Moment hierarchy for the spin-1/2 Heisenberg model on the pendant-spin CdSO₄ net, J = (1, 0.4, 0.5)

Spins 1/2 sit on the infinite CdSO₄ net with one extra site hanging from every site. Its 3D cell has four sites (A1, A2, B1, B2), and A1(1,0,0) is A1 shifted by (1,0,0) cells. Each cell's six bonds form three symmetry classes:
class 1, J₁ = 1: A1–A1(1,0,0), A2–A2(0,1,0) (making chains)
class 2, J₂ = 0.4: A1–A2, A1–A2(0,0,1) (making chains)
class 3, J₃ = 0.5: A1–B2, A2–B1 (to the pendant sites, making dimers)
H = Σ J Sᵢ·Sⱼ counts each bond once, with ħ = 1. Bound the ground-state energy per site, e.

Bounds and proved ranges are rounded outwards (lower ends down, upper ends up), and a tiny safety margin can shift even round values. Gaps and percentages come from the printed numbers.

Let c₁, c₂, c₃ be the means of ⟨S·S⟩ over each class. Then e = 0.5 c₁ + 0.2 c₂ + 0.25 c₃. Squares give a first bound. Their four-spin terms cancel by S×S = iS, and an unbonded pair is given its extreme S·S.
Let S be A1's spin, and L₁ the sum over A1(1,0,0), A1(−1,0,0), L₂ the sum over A2, A2(0,0,1) and L₃ the spin of B2. For U = −2.76 S − 0.5 L₁ − 0.17 L₂ − 0.5 L₃ + iS×(L₁ + 0.35 L₂ + L₃) and V = 1.38 + S·(L₁ + 0.35 L₂ + L₃),
  0 ≤ U†·U + V² = 7.6176 + 9.04 S·L₁ + 3.5949 S·L₂ + 9.04 S·L₃ + L₁² + 0.695 L₁·L₂ + 2L₁·L₃ + 0.120775 L₂² + 0.695 L₂·L₃ + L₃².
On average S·L₁ = 2c₁, S·L₂ = 2c₂, S·L₃ = c₃, L₁² ≤ 2, L₁·L₂ ≤ 1, L₁·L₃ ≤ 0.5, L₂² ≤ 2, L₂·L₃ ≤ 0.5 and L₃² = 0.75, so 18.08 c₁ + 7.1898 c₂ + 9.04 c₃ ≥ −12.65165.
Multiplying by 0.02765 gives e ≥ −0.34982 + R, with the remainder R = 0.00009 c₁ + 0.00121 c₂ + 0.00005 c₃ (rounded away from zero). Since c₁ ≥ −3/4, c₂ ≥ −3/4 and c₃ ≥ −3/4, R ≥ −0.00102. So e ≥ −0.3509.

Any state bounds e from above. These repeat a unit along the given cell vectors, perhaps with commuting or disjoint gates on top, so that interval arithmetic can evaluate them on the infinite lattice.
optimized unit | repeated by | e ≤
eight unentangled spins | (1,1,0) (1,−1,0) (0,0,1) | −0.2375 + 10⁻⁶
eight spins with 12 commuting gates exp(−iθSᶻSᶻ), one a bond, in local axes | (1,1,0) (1,−1,0) (0,0,1) | −0.3076
one 16-site cluster | (1,1,0) (1,−1,1) (1,−1,−1) | −0.2977
one 16-site cluster joined by two 4-site gates | (2,0,0) (1,1,1) (0,2,0) | −0.3112

The matrix ⟨P†Q⟩ over any list of operators is positive semidefinite in every state. A ground state averaged over symmetries keeps its energy, so entries can be equated under translations and 16 point operations, and many vanish or coincide by spin symmetries and time reversal. Optimizing over the remaining entries, or moments, is a semidefinite program, whose dual certificate is verified in interval arithmetic. Lists are centred on A1 and B1, with 1 included, and reach is the sum of an operator's sites' distances from the centre, in bonds. For example, with A1, A1(1,0,0), A2 as sites 0 to 2, the matrix's real part, summed over components, includes
P \ Q | S₀ | S₁ | S₂ | iS₀×S₁ | iS₀×S₂
S₀ | 3/4 | c₁ | c₂ | −c₁ | −c₂
S₁ | c₁ | 3/4 | ⟨S₁·S₂⟩ | c₁ | 0
S₂ | c₂ | ⟨S₁·S₂⟩ | 3/4 | 0 | c₂
iS₀×S₁ | −c₁ | c₁ | 0 | 3/8 − (1/2)c₁ | (1/2)⟨S₁·S₂⟩
iS₀×S₂ | −c₂ | 0 | c₂ | (1/2)⟨S₁·S₂⟩ | 3/8 − (1/2)c₂

rung | operators added (how many at each centre) | moments | e ≥ | relative gap to −0.3112 | uncertified c₁, c₂, c₃ | seconds
1 | Sᵢ to reach 1 (6+2) | 8 | −0.7126 | 129% | −0.750, −0.750, −0.750 | <0.1
2 | Sᵢ to reach 3 (64+22) | 127 | −0.7126 | 129% | −0.750, −0.750, −0.750 | <0.1
3 | Sᵢ·Sⱼ on bonds to reach 3 (21+5) | 166 | −0.4656 | 50% | −0.499, −0.431, −0.520 | <0.1
4 | Sᵢ×Sⱼ on bonds to reach 5 (69+21) | 502 | −0.3350 | 7.6% | −0.389, −0.227, −0.381 | 0.4
5 | rank-2 SᵢSⱼ on bonds to reach 3 (21+5) | 502 | −0.3350 | 7.6% | −0.389, −0.227, −0.381 | 0.4
6 | products of spins two steps apart to reach 2 (78+12) | 1101 | −0.3270 | 5.1% | −0.380, −0.201, −0.387 | 1
7 | three-spin products to reach 2 (40+0) | 1246 | −0.3255 | 4.6% | −0.375, −0.207, −0.386 | 2
8 | Sᵢ to reach 4 (152+64); Sᵢ·Sⱼ on bonds to reach 7 (183+69); Sᵢ×Sⱼ on bonds to reach 7 (183+69); rank-2 SᵢSⱼ on bonds to reach 7 (183+69); three-spin products to reach 3 (104+16) | 4263 | −0.3231 | 3.8% | −0.372, −0.205, −0.384 | 52
Rank 2 is the symmetric traceless part of the tensor product, and pairs two steps apart get all three products. Three-spin products live on connected triples, as Sᵢ(Sⱼ·Sₖ) and Sᵢ·(Sⱼ×Sₖ). The levels of a two-arm star require c₁ + c₃ ≥ −1, but rungs 1, 2 and 3 have −1.500, −1.500 and −1.019. Rung 4 has −0.770.

Starting from rung 7's −0.3255, each group of operators is either dropped or extended by one shell, and the extensions' gains were used to choose rung 8:
operators | e ≥ if dropped | next reach (how many) | moments | e ≥ if extended
Sᵢ | −0.3333 | 4 (152+64) | 1899 | −0.3245
Sᵢ·Sⱼ on bonds | −0.3255 | 5 (69+21) | 1534 | −0.3254
Sᵢ×Sⱼ on bonds | −0.3317 | 7 (183+69) | 2332 | −0.3242
rank-2 SᵢSⱼ on bonds | −0.3255 | 5 (69+21) | 1534 | −0.3255
products of spins two steps apart | −0.3277 | not run | – | –
three-spin products | −0.3270 | 3 (104+16) | 1504 | −0.3246
Dropping Sᵢ costs most, 0.0078 or 55% of that rung's gap. Of the extensions that were run, that of Sᵢ×Sⱼ on bonds gains most, 0.0013 or 9.1% of that rung's gap. Adding Sᵢ·Sⱼ on bonds gained 0.247 at first, but none of that is lost by dropping them now.

Rung 8 raises the −0.3509 worked out above to −0.3231, with a separate certificate that isn't printed. So −0.3231 ≤ e ≤ −0.3112, which is 0.0737 to 0.0856 below the unentangled state's −0.2375. Quantum Monte Carlo on 1024 sites at temperature 1/40 gives an uncertified −0.3150 ± 0.0001, 68% of the way from the lower bound to the upper. Minimizing and maximizing a mean under rung 7 and e ≤ −0.3112 bounds it too.
symmetry-averaged mean | rung 8, uncertified | best trial state | proved range
c₁ | −0.372 | −0.357 | −0.436 to −0.277
c₂ | −0.205 | −0.200 | −0.319 to −0.069
c₃ | −0.384 | −0.371 | −0.534 to −0.231
S·S on A1–A2(1,0,0) (2 steps) | 0.159 | not run | 0.031 to 0.226
S·S on A1–B1 (2 steps) | 0.198 | not run | 0.010 to 0.243
S·S on A1–A1(0,1,0) (3 steps) | −0.153 | not run | −0.307 to 0.146
S·S on A1–A2(1,1,0) (3 steps) | −0.150 | not run | not run
S·S on A1–A1(1,1,0) (4 steps) | 0.153 | not run | not run

At other values of J₂, rung 7 and a state with commuting gates, its repeating unit and angles chosen afresh for each row, give these bounds, beside the rung's uncertified means:
J₂ | e ≥ | e ≤ | relative gap | c₁ | c₂ | c₃ | S·S on A1–A2(1,0,0)
−0.2 | −0.3071 | −0.2863 | 7.3% | −0.39 | 0.13 | −0.40 | −0.13
0 | −0.2979 | −0.2710 | 9.9% | −0.38 | 0.00 | −0.42 | 0.00
0.2 | −0.3077 | −0.2874 | 7.1% | −0.38 | −0.15 | −0.40 | 0.13
0.6 | −0.3486 | −0.3313 | 5.2% | −0.36 | −0.25 | −0.37 | 0.18
0.8 | −0.3761 | −0.3582 | 5.0% | −0.34 | −0.29 | −0.36 | 0.19
1.2 | −0.4402 | −0.4192 | 5.0% | −0.30 | −0.34 | −0.33 | 0.20